NH⁷⁺ at a bond length of 0.6: from a local energy fitted at a few configurations to a proof

An electron moves around two fixed nuclei on the z axis: A, of charge 7, at z = −0.3, and B, of charge 1, at z = 0.3. Its distances are a from A and b from B. E is the ground-state energy. In atomic units, without the constant Coulomb energy between A and B,
  H = −∇²/2 + V, with V = −7/a − 1/b.
A large variational calculation gives E ≈ −26.1733 (computed), and the continuum starts at 0. The task is to prove a lower bound without a basis set.

The configurations are |a − b| ≤ 0.6 ≤ a + b. Let c = (a² + b² − 0.36)/(2ab), the cosine of the angle between the directions to A and B. The lowest state is unique and has no nodes, so it is a function of a and b. With Δ = ∇²,
  |∇a|² = 1, |∇b|² = 1, ∇a·∇b = c, Δa = 2/a, Δb = 2/b.

The local energy of φ = exp(−S) is
  W = Hφ/φ = V + ΔS/2 − |∇S|²/2.
For any state ψ of this form, integration by parts gives ⟨ψ|H − W|ψ⟩ = ∫|∇ψ − ψ∇φ/φ|²/2 ≥ 0, so E ≥ inf W (Barta's inequality). Here S must be finite inside the region. It may have cusps, but no kink across a surface, which would add a delta function to W. It is easy to choose the coefficients that maximize the lowest W on a sample of configurations, but that proves nothing, since the optimum tends to push W down wherever it is not sampled. So minimize W numerically to find a counterexample, a simple configuration where W is lower, add it to the sample, and optimize again. The coefficients are rounded one at a time, optimizing the rest again. Rounding can lower W a little. The final bound is a round number just below inf W, and its gap to E comes from the printed numbers. Where W can diverge, the constraint is that its leading coefficient is not negative. Limits are for ε → 0⁺.

Take S = αa + βb + γ(a − b)² + δ(a − b)³, for which
  W = (α − 7)/a + 2γ(a − b)/a + 3δ(a − b)²/a + (β − 1)/b − 2γ(a − b)/b − 3δ(a − b)²/b + 2γ + 6δ(a − b) − 2γc − 6δc(a − b) − (α + 2γ(a − b) + 3δ(a − b)²)²/2 − (β − 2γ(a − b) − 3δ(a − b)²)²/2 − c(α + 2γ(a − b) + 3δ(a − b)²)(β − 2γ(a − b) − 3δ(a − b)²).
The last two terms of S were picked by scanning about 40 simple ones, with constants sized from the variational wave function. That scan already optimized S over all configurations, and proved E ≥ −26.331 with
  S = 6.762a + 0.33b − 0.39(a − b)² − 0.2(a − b)³.
Here the coefficients are found again from a sample, and the known optimum's gap to E sets how finely to round, and when to stop.

Begin with a sample of typical configurations, drawn at random from the variational wave function and moved to the nearest points of a coarse grid:
  a = 0.2, b = 0.5 (on the side of A): W ≈ −37 + 5α + 2β + 0.9γ − 1.62δ − (0.70711α − 0.24749β − 0.57276γ + 0.25774δ)² − (0.66238β + 0.39743γ − 0.17884δ)²
  a = 0.1, b = 0.7 (on the axis, on the side of A): W = −α²/2 − αβ − β²/2 + 10α + 10β/7 − 72γ/7 + 324δ/35 − 500/7
  a = 0.225, b = 0.775 (on the side of A): W ≈ −32.4014 + 4.44444α + 1.29032β − 3.13978γ + 2.31828δ − (0.707107α + 0.590523β − 0.128242γ + 0.1058δ)² − (0.388951β + 0.427846γ − 0.352973δ)²
  a = 0.15, b = 0.65 (on the side of A): W = −α²/2 − 17αβ/39 + 22αγ/39 − 11αδ/26 − β²/2 − 22βγ/39 + 11βδ/26 − 22γ²/39 + 11γδ/13 − 33δ²/104 + 20α/3 + 20β/13 − 4γ + 28δ/13 − 1880/39
  a = 0.17, b = 0.47 (on the side of A): W ≈ −43.3041 + 5.88235α + 2.12766β + 1.12641γ − 2.02753δ − (0.707107α − 0.487629β − 0.716842γ + 0.322579δ)² − (0.512072β + 0.307243γ − 0.138259δ)²

Round 1. The best coefficients for the sample are about δ = 23, γ = 36.389, β = −19.517 and α = 25.521, and the lowest W in it is then −23.497. That is above the computed E, so W must be lower somewhere else.
A counterexample is a = 0.6 + ε, b = ε (at B), where
  εW → β − 1.2γ − 1.08δ − 1.
With these coefficients that is −89, so W → −∞. Add it to the sample.

Round 2. The best coefficients for the sample are about δ = −0.18, γ = −0.392, β = 0.336 and α = 6.72, and the lowest W in it is then −26.291.
A counterexample is a = ε, b = 0.6 + ε (at A), where
  εW → α − 1.2γ + 1.08δ − 7.
With these coefficients that is −0.0040, so W → −∞. Add it to the sample.

Round 3. The best coefficients for the sample are about δ = −0.183, γ = −0.39, β = 0.335 and α = 6.73, and the lowest W in it is then −26.290.
A counterexample is a = 0.01, b = 0.61 (on the axis, on the side of A), where
  W = −α²/2 − αβ − β²/2 + 100α + 100β/61 − 7200γ/61 + 6480δ/61 − 42800/61.
With these coefficients that is −26.454. Add it to the sample.

Round 4. The best coefficients for the sample are about δ = −0.184, γ = −0.39, β = 0.335 and α = 6.733, and the lowest W in it is then −26.291.
A counterexample is a = 0.63, b = 0.03 (on the axis, on the side of B), where
  W = −α²/2 − αβ − β²/2 + 100α/63 + 100β/3 − 800γ/21 − 240δ/7 − 400/9.
With these coefficients that is −26.403. Add it to the sample.

Round 5. The best coefficients for the sample are about δ = −0.185, γ = −0.392, β = 0.336 and α = 6.732, and the lowest W in it is then −26.292.
A counterexample is a = 0.03, b = 0.63 (on the axis, on the side of A), where
  W = −α²/2 − αβ − β²/2 + 100α/3 + 100β/63 − 800γ/21 + 240δ/7 − 14800/63.
With these coefficients that is −26.375. Add it to the sample.

Round 6. The best coefficients for the sample are about δ = −0.187, γ = −0.392, β = 0.337 and α = 6.74, and the lowest W in it is then −26.294.
A counterexample is a = 0.15, b = 0.55 (on the side of A), where
  W ≈ −48.485 + 6.6667α + 1.8182β − 1.4545γ − 0.58182δ − (0.70711α − 0.14999β − 0.68568γ + 0.41141δ)² − (0.69102β + 0.55281γ − 0.33169δ)².
With these coefficients that is −26.347. Add it to the sample.

Round 7. The best coefficients for the sample are about δ = −0.194, γ = −0.388, β = 0.337 and α = 6.771, and the lowest W in it is then −26.304.
A counterexample is a = 0.7, b = 0.1 (on the axis, on the side of B), where
  W = −α²/2 − αβ − β²/2 + 10α/7 + 10β − 72γ/7 − 324δ/35 − 20.
With these coefficients that is −26.432. Add it to the sample.

Round 8. The best coefficients for the sample are about δ = −0.2, γ = −0.397, β = 0.343 and α = 6.77, and the lowest W in it is then −26.304.
A counterexample is a = 0.2, b = 0.6 (on the side of A), where
  W = −α²/2 − αβ/6 + 2αγ/3 − 2αδ/5 − β²/2 − 2βγ/3 + 2βδ/5 − 8γ²/15 + 16γδ/25 − 24δ²/125 + 5α + 5β/3 − γ − 2δ/5 − 110/3.
With these coefficients that is −26.358. Add it to the sample.

Round 9. The best coefficients for the sample are about δ = −0.2, γ = −0.39, β = 0.326 and α = 6.757, and the lowest W in it is then −26.317.
A counterexample is a = 0.07, b = 0.67 (on the axis, on the side of A), where
  W = −α²/2 − αβ − β²/2 + 100α/7 + 100β/67 − 7200γ/469 + 6480δ/469 − 6800/67.
With these coefficients that is −26.338. Add it to the sample.

Round 10. The best coefficients for the sample are about δ = −0.2, γ = −0.391, β = 0.327 and α = 6.758, and the lowest W in it is then −26.321.
No configuration is much lower now. With S = 6.758a + 0.327b − 0.391(a − b)² − 0.2(a − b)³, the inequality W ≥ −26.34, with its denominators cleared, was verified rigorously for all configurations by Bernstein subdivision. That proves E ≥ −26.34, which leaves a gap of 0.17 to the computed E. This bound is worse than the −26.331 that the scan had already proved. Without rounding, the lowest W in the sample could reach −26.318 (computed). So no coefficients can give more than about that, and the rest of the gap needs more terms.